Saturation field of competing exchange on a modulated body-centred cubic lattice, J = (0.6, 0.5, 1, −1)

Spins 1/2 sit on an infinite body-centred cubic lattice with a periodic pattern of couplings. Its 3D cell has three sites (A1, A2, B), and A2(1,1,0) is A2 shifted by (1,1,0) cells. Each cell's twelve bonds form four symmetry classes:
class 1, J₁ = 0.6: A1–A2, A1–A2(1,1,0) (making chains)
class 2, J₂ = 0.5: A1–B, A1–B(1,1,0), A2–B(0,0,−1), A2–B(−1,−1,−1) (making one-dimensional strands)
class 3, J₃ = 1: A1–A1(1,0,0), A1–A1(0,1,0), A2–A2(1,0,0), A2–A2(0,1,0) (making sheets)
class 4, J₄ = −1: B–B(1,0,0), B–B(0,1,0) (making sheets)
H = Σ J Sᵢ·Sⱼ − h Σ Sᶻᵢ counts each bond once, with ħ = 1. Bound h*, the least h at which the fully polarized state is a ground state.

Bounds are rounded outwards (lower ones down, upper ones up). Gaps come from the printed bounds.

Let p₁, p₂, p₃, p₄ average the singlet projector Π = 1/4 − S·S by class, and n average ν = 1/2 − Sᶻ. A cell's energy exceeds the polarized state's by −1.2 p₁ − 2p₂ − 4p₃ + 2p₄ + 3hn. Since 0 ≤ Πᵢⱼ ≤ νᵢ + νⱼ, and the antiferromagnetic couplings sum to 6.2 at A1 and 2 at B, h* ≤ 6.2.

Give a magnon, or one flipped spin, the amplitudes u = 8, −8, −1 on A1, A2, B, changing sign with each step along the first, second or third axis. A bond's Π is then (Δu)²/2, and by class Σ(Δu)² is 2 × 16² = 512, 4 × 9² = 324, 4 × 16² = 1024 and 2 × 2² = 8. So h* ≥ (0.6 × 512 + 0.5 × 324 + 1024 − 8)/(2 × 129) = 3713/645 > 5.756.

This optimized state lies below the polarized one for h under its entry, by interval arithmetic.
state | h* ≥
one magnon, with Bloch phases (180°, 180°, 180°) per cell | 5.757
A search for compact bound states of two, three or four magnons found none that beats one magnon.

Spread the coefficients of −1.2 p₁ − 2p₂ − 4p₃ + 2p₄ + 3hn over a cluster to make an operator W, perhaps with added terms whose weights cancel over equivalent places. If W ≥ 0, then summing its symmetry copies shows that no state lies below the polarized one, so h* ≤ h. Here is one of 6 clusters tried with tuned weights, the best trade-off of bound and simplicity in its size range:
I, a square with two of its 20 neighbours: A1, B, B(1,0,0), A1(0,−1,0), A2(0,−1,0), A2(1,1,0)
The table has the best h at which a search by Newton's method certified each, to 0.001, with the number of free weights in brackets.
cluster | sites | equal weights | tuned weights | added pair terms | added three-site terms | gap relative to 5.757 | seconds
I | 6 | 9.719 | 5.758 (1) | none free | none free | 0.017% | 0.4

At h = 5.76, number the sites of I from 1 to 6 and share out these weights evenly:
Π, class 1, total −1.2: −1.2 over 1–6, 4–5
Π, class 2, total −2: −2 over 1–2, 3–4
Π, class 3, total −4: −4 over 1–4
Π, class 4, total 2: 2 over 2–3
ν, A sites, total 11.52: 10.32 over 1, 4; 1.2 over 5, 6
ν, B sites, total 5.76: 5.76 over 2, 3
With 1 to 6 flipped spins, W's lowest levels are 0.0014, 0.37, 1.5, 4.4, 7.3, 17. Interval Cholesky factorization proves W ≥ 0.0014 outside the polarized state, where it vanishes, so h* ≤ 5.76. The table's 5.758 comes from a separate certificate at that h, with the weights tuned to seven decimals.

The best upper bound is the table's entry for I with tuned weights, whose certificate isn't printed. So 5.757 ≤ h* ≤ 5.758. The two sides are only 0.001 apart.